Low levels of the attractive Hellmann potential, bounded by tangent power laws

In the continuum in three dimensions, H = −½∇² + V(r) in atomic units, with V(r) = −(1 + e^(−r))/r. A level (n,ℓ) has n radial nodes and angular momentum ℓ. Bound (0,0), (0,1), (0,2), (1,1), (1,2), (0,4), (2,1), (1,3) and (3,0), with errors relative to each level's binding energy.

Bounds are rounded outwards (lower ones down, upper ones up). Errors and gaps come from the printed numbers.

Here V′ = 1/r² + (1 + r)e^(−r)/r² is positive, and V″ = −2/r³ − (2 + 2r + r²)e^(−r)/r³. If V is a convex function of h(r), each tangent c + a h lies below V and bounds every level from below, by min–max. Concavity gives upper bounds. Any contact radius t is valid. The tables round the best t, and give the tangent's a and c, the level in the potential a h, and the bound that results. Errors are measured from the middle of the node count's intervals, in the last table.

For h = −1/r, rV″ + 2V′ = −e^(−r) is negative, so V is concave in h. Then a = 1 + (1 + t)e^(−t) and c = e^(−t). The Coulomb levels give E ≤ c − 0.5a²/N², with N = n + ℓ + 1. This is best where t³V′ = t + (t + t²)e^(−t) equals N².
level | N | t | a | c | level of a h | upper | error
(0,0) | 1 | 0.53 | 1.9006 | 0.5886 | −1.8061 | −1.217 | 5.5%
(0,1) | 2 | 3.5 | 1.136 | 0.0302 | −0.1613 | −0.131 | 12%
(0,2) | 3 | 9 | 1.001234 | 0.0001234 | −0.0556928 | −0.05556 | 0.88%
(1,1) | 3 | 9 | 1.0012 | 0.00012 | −0.05569 | −0.0555 | 10%
(1,2) | 4 | 16 | 1.000002 | 0.0000001 | −0.0312501 | −0.03125 | 0.83%
(0,4) | 5 | 25 | 1.0000000 | 1×10⁻¹¹ | −0.020000000 | −0.01999999 | 0.00077%
(2,1) | 4 | 16 | 1.000 | 1×10⁻⁷ | −0.03125 | −0.0312 | 7.5%
(1,3) | 5 | 25 | 1.000000 | 1×10⁻¹¹ | −0.02000000 | −0.0199999 | 0.038%
(3,0) | 4 | 16 | 1.000 | 1×10⁻⁷ | −0.03125 | −0.0312 | 16%

For h = −1/r^(3/2), rV″ + 5V′/2 = 0.5/r² + (0.5/r² + 0.5/r − 1)e^(−r) is positive, so V is convex in h. Then a = 2√t/3 + 2√t (1 + t)e^(−t)/3 and c = (2t − 1)e^(−t)/(3t) − 1/(3t). By scaling, E ≥ c + 0.5ε(2a)⁴, where ε is a node-count bound for −∇² − 1/r^(3/2).
level | ε | t | a | c | level of a h | lower | error
(0,0) | −0.29863 | 0.36 | 0.7795 | −1.107 | −0.882 | −1.99 | 55%
(0,1) | −0.0026538 | 2.8 | 1.3733 | −0.0857 | −0.0755 | −0.162 | 9.2%
(0,2) | −0.00019705 | 8.1 | 1.9026 | −0.04096 | −0.02066 | −0.0617 | 10%
(1,1) | −0.00043492 | 6.1 | 1.6728 | −0.05327 | −0.02724 | −0.0806 | 31%
(1,2) | −0.000055882 | 12.4 | 2.3477 | −0.02688 | −0.01358 | −0.0405 | 29%
(0,4) | −0.0000080925 | 24 | 3.266 | −0.01389 | −0.00737 | −0.0213 | 6.5%
(2,1) | −0.00011355 | 9.8 | 2.088 | −0.03398 | −0.01727 | −0.0513 | 52%
(1,3) | −0.000012278 | 20 | 2.981 | −0.01667 | −0.00776 | −0.0245 | 22%
(3,0) | −0.00030303 | 7 | 1.7767 | −0.04705 | −0.02416 | −0.0713 | 92%

From below, V ≥ −2/r gives E ≥ −2/N²: −2.00 for (0,0), −0.500 for (0,1), −0.223 for (0,2), −0.223 for (1,1), −0.1250 for (1,2), −0.0800 for (0,4), −0.1250 for (2,1), −0.0800 for (1,3) and −0.1250 for (3,0).

A validated node count gives the true levels. They are shown with the gap between the best bounds above, the uncertified mean radius, and the local power 1 + rV″/V′ there:
level | E between | envelope gap | ⟨r⟩ | power
(0,0) | −1.2872 and −1.2871 | 60% | 0.809 | −1.16
(0,1) | −0.1484 and −0.1483 | 21% | 4.07 | −1.26
(0,2) | −0.056055 and −0.056054 | 11% | 10.3 | −1.00
(1,1) | −0.06170 and −0.06169 | 41% | 11.2 | −1.00
(1,2) | −0.031513 and −0.031512 | 29% | 20.8 | −1.00
(0,4) | −0.02000015 and −0.02000014 | 6.5% | 27.5 | −1.00
(2,1) | −0.03375 and −0.03374 | 60% | 21.2 | −1.00
(1,3) | −0.02000753 and −0.02000752 | 22% | 31.5 | −1.00
(3,0) | −0.03715 and −0.03714 | 108% | 20.2 | −1.00

Of the eight steps between these levels in order of energy, the envelopes prove (0,0) < (0,1), (0,1) < (1,1) and (1,2) < (1,3). Concavity in −1/r itself (Baumgartner–Grosse–Martin) puts (1,1) below (0,2), (2,1) below (1,2), (1,3) below (0,4) and (3,0) below (2,1), in fact by 0.0056, 0.0022, 7.4×10⁻⁶ and 0.0034.